A particle in a floor plan of eight rectangles

A · · ·
B C D E
F G H ·

The columns are 1, 1, 2 and 4 wide, and the rows, from the top, 1, 1 and 1 high. Bound the lowest eigenvalue λ of the continuum −∇² in the lettered region, with ψ = 0 on its walls. Is the five-point finite-difference eigenvalue a bound here?

Bounds are rounded outwards (lower ones down, upper ones up). Gaps and percentages come from the printed bounds.

Enlarging the region lowers λ, so the enclosing 8×3 box gives λ ≥ π²(1/64 + 1/9) ≥ 1.250. Rounding it into a disc of the same area 13 also lowers it (Faber–Krahn), so λ ≥ 2.4048²π/13 ≥ 1.397. Along a wall-to-wall chord of length ℓ, the kinetic energy is at least π²/ℓ² per unit probability. Summed over the axis-parallel chords through a point, 1/ℓ² is 1/64 + 1/9 = 73/576 in B; 1/16 + 1/9 = 25/144 in F; 1/64 + 1/4 = 17/64 in C and D; 1/16 + 1/4 = 5/16 in G and H; 1/64 + 1 = 65/64 in E; 1/9 + 1 = 10/9 in A. So λ ≥ 73π²/576 ≥ 1.250.

The inscribed 4×2 rectangle BCDFGH gives λ ≤ 5π²/16 ≤ 3.085. A better trial state mixes the normalized ground states of three rectangles, each extended by zero: u₁ on BCDFGH (4×2, level 3.085), u₂ on BCDE (8×1, level 10.03) and u₃ on ABF (1×3, level 10.97). Where they overlap, (∫uᵢuⱼ, ∫∇uᵢ·∇uⱼ) is (0.360, 0.945) for u₁u₂; (0.194, 0.334) for u₁u₃; (0.0626, 0.0784) for u₂u₃. These are rounded to the safe side, and ψ = 50u₁ + u₂ + 2u₃ has ∫ψ² ≥ 2580.0504 and ∫|∇ψ|² ≤ 7928.0236, so λ ≤ 3.073.

Hersch's method gives each shared edge its own number p, and adds p∫ψ² over that edge to the energy on one side and −p∫ψ² on the other, which changes nothing in total. Each rectangle then separates into intervals with these Robin coefficients at their ends (∞ at walls), and λ is at least the lowest rectangle's level. The table gives each interval's two coefficients and its ground state, with rounded constants and coordinates measured within the rectangle, and adds up the exact levels, each rounded down.

rectangle | x ends: ground state | y ends: ground state | level ≥
A | (∞, ∞): sin(πx) | (−2.65, ∞): sinh(2.62(1−y)) | 9.869 − 6.876 = 2.993
B | (∞, −0.44): sin(1.23x) | (0.09, 2.65): sin(1.21(1−y) + 0.43) | 1.503 + 1.475 = 2.978
C | (0.44, 0.04): cos(0.654x − 0.59) | (0.04, ∞): sin(1.60(1−y)) | 0.427 + 2.546 = 2.973
D | (−0.04, 2.62): sin(0.635(2−x) + 0.24) | (0.06, ∞): sin(1.61(1−y)) | 0.403 + 2.585 = 2.988
E | (−2.62, ∞): sinh(2.62(4−x)) | (∞, ∞): sin(πy) | −6.865 + 9.869 = 3.004
F | (∞, −0.76): sin(0.828x) | (∞, −0.09): sin(1.51y) | 0.686 + 2.284 = 2.970
G | (0.76, −0.01): cos(0.767x − 0.78) | (∞, −0.04): sin(1.54y) | 0.589 + 2.386 = 2.975
H | (0.01, ∞): sin(0.792(2−x)) | (∞, −0.06): sin(1.53y) | 0.626 + 2.345 = 2.971

Hence λ ≥ 2.970, set by F. Subdividing tightens this. Each row below uses the optimal p on its grid for the lower bound, and Rayleigh–Ritz with piecewise biquadratic functions for the upper one. Graded parts grow as 1:3:5:… from both ends.

parts per side | numbers p | functions | lower | upper | gap/upper | time
1 | 9 | 19 | 2.978 | 3.060 | 2.7% | 7 ms
2 equal | 50 | 101 | 2.995 | 3.031 | 1.2% | 20 ms
4 equal | 228 | 457 | 3.008 | 3.025 | 0.56% | 0.1 s
8 equal | 968 | 1937 | 3.0158 | 3.0233 | 0.25% | 0.1 s
8 graded | 968 | 1937 | 3.0191 | 3.0225 | 0.11% | 0.1 s
16 graded | 3984 | 7969 | 3.02134 | 3.02229 | 0.031% | 0.4 s

The certificate's 2.970 closes 97% of the gap between Faber–Krahn's 1.397 and the upper bound 3.02229.

On a box, the five-point Laplacian always underestimates λ. On this region it gives, in floating point:

spacing | inner points | eigenvalue | verdict
1/2 | 31 | 2.92367 | too low
1/3 | 85 | 2.98436 | too low
1/4 | 165 | 3.00397 | too low
1/6 | 403 | 3.01651 | too low
1/8 | 745 | 3.02020 | too low
1/12 | 1741 | 3.02227 | inside the enclosure
1/16 | 3153 | 3.02272 | too high
1/24 | 7225 | 3.02283 | too high

It errs on both sides, so it is no bound of either kind.